A two-dimensional donor with Rashba and Dresselhaus couplings, in an in-plane Zeeman field

In effective atomic units, H = ½p² + 1.5σ_xp_y − ½σ_yp_x − 2σ_x − 1/r, with Pauli matrices σ. The Rashba and Dresselhaus constants are 1 and 0.5, with x along [110]. Enclose E, the second level with even parity under x → −x combined with σ_x, in the 2D continuum.

Bounds are rounded outwards (lower ones down, upper ones up), and each ε up to which W ≥ 0 is proved is rounded down. Gaps and percentages come from the printed numbers.

Without the attraction, H₀ has the lowest band ½p² − √((1.5p_y − 2)² + (½p_x)²). At its minimum the spin lies along the field, and the energy is E₀ = −1.5²/2 − 2 = −3.125. Below, a label (m, spin) stands for its normalized projection on the mirror sector, so that m = 0 with ↑ has the spinor (|↑⟩ + |↓⟩)/√2.

Giving 0.15p² to the attraction puts its second level in this sector, n = 3/2, at −(2/9)/0.3. Then the band of H₀ − 0.15p² starts at −1.5²/1.4 − 2 = −101/28. Together, E ≥ −4.3479.

To prove E ≥ ε, show that H − ε has at most one negative eigenvalue. For a share t of the kinetic energy, write H − ε = [t(p² + λ²)/2 − 1/r] + W. The bracket is diagonal in the Sturmians, which are Coulomb functions with the common exponent λ and ⟨1/r⟩ = 1. Its entries are tλn − 1, with n = radial nodes + |m| + ½, so only the first few are negative. If W ≥ 0, then W ≥ WP(PWP)⁻¹PW for any projector P (Aronszajn), and with P on a few Sturmians that leaves a finite matrix.

Now P takes all Sturmians with n ≤ N. The upper bound is Rayleigh–Ritz's in the same shells, with its own λ, and both are checked in interval arithmetic.
N | functions | λ | t | lower | upper | gap/binding | seconds, given λ
3/2 | 4 | 2 | 0.23 | −3.93 | −2.2 | 7.6 | 0.009
5/2 | 9 | 2 | 0.18 | −3.74 | −2.75 | 4.3 | 0.01
9/2 | 25 | 2 | 0.12 | −3.52 | −3.18 | 1.5 | 0.01
13/2 | 49 | 1.5 | 0.123 | −3.427 | −3.298 | 0.56 | 0.02
19/2 | 100 | 1.5 | 0.101 | −3.369 | −3.341 | 0.12 | 0.03
27/2 | 196 | 1.5 | 0.096 | −3.3549 | −3.3524 | 0.011 | 0.05
39/2 | 400 | 1.5 | 0.096 | −3.353649 | −3.353611 | 1.7e-4 | 0.2
49/2 | 625 | 1.5 | 0.096 | −3.35363139 | −3.35363048 | 4.0e-6 | 0.5
The binding energy obeys 0.22863048 ≤ E₀ − E ≤ 0.22863139, and relative gaps use its lower end. The earlier lower bound falls short of the best upper one by 435% (shared kinetic energy).

Keeping only the lowest angular momenta, at N = 27/2 and the same λ, with t searched afresh:
max abs(m) | its weight in ψ at N = 49/2 (uncertified) | lower | upper
0 | 0.0857 | −4.6 | −2.2
1 | 0.1312 | −3.88 | −2.93
2 | 0.1776 | −3.64 | −3.18
3 | 0.1839 | −3.50 | −3.280
4 | 0.1516 | −3.448 | −3.318

At N = 27/2 and λ = 1.5, a small t leaves more Sturmians with tλn < 1, and a large t makes W ≥ 0 fail sooner:
t | 1/(tλ) | W ≥ 0 is proved up to ε = | lower
0.01 | 66.7 | −3.1477 | none found
0.02 | 33.3 | −3.1705 | none found
0.05 | 13.3 | −3.2405 | −3.437
0.096 | 6.94 | −3.3525 | −3.3549
0.19 | 3.51 | −3.6027 | −3.603

The best Ritz function's moments (uncertified) are ⟨1/r⟩ ≈ 0.457, ⟨r⟩ ≈ 3.37, ⟨σ_xp_y⟩ ≈ −1.50, ⟨σ_yp_x⟩ ≈ 0.0268 and ⟨σ_x⟩ ≈ 0.998.

Other levels, bounded the same way:
sector | level | lower | upper | level − E ≥ | ≤
odd mirror parity | 1 | −3.36024 | −3.36021 | −0.00661 | −0.00657
even mirror parity | 1 | −5.16373 | −5.16372 | −1.81010 | −1.81008

Varying the Zeeman field:
Zeeman field | E₀ | binding at least | at most
0 | −1.125 | 0.26934 | 0.26936
1 | −2.125 | 0.23125 | 0.23129
2 | −3.125 | 0.22863 | 0.22864
4 | −5.125 | 0.22639 | 0.22644
8 | −9.125 | 0.22473 | 0.22479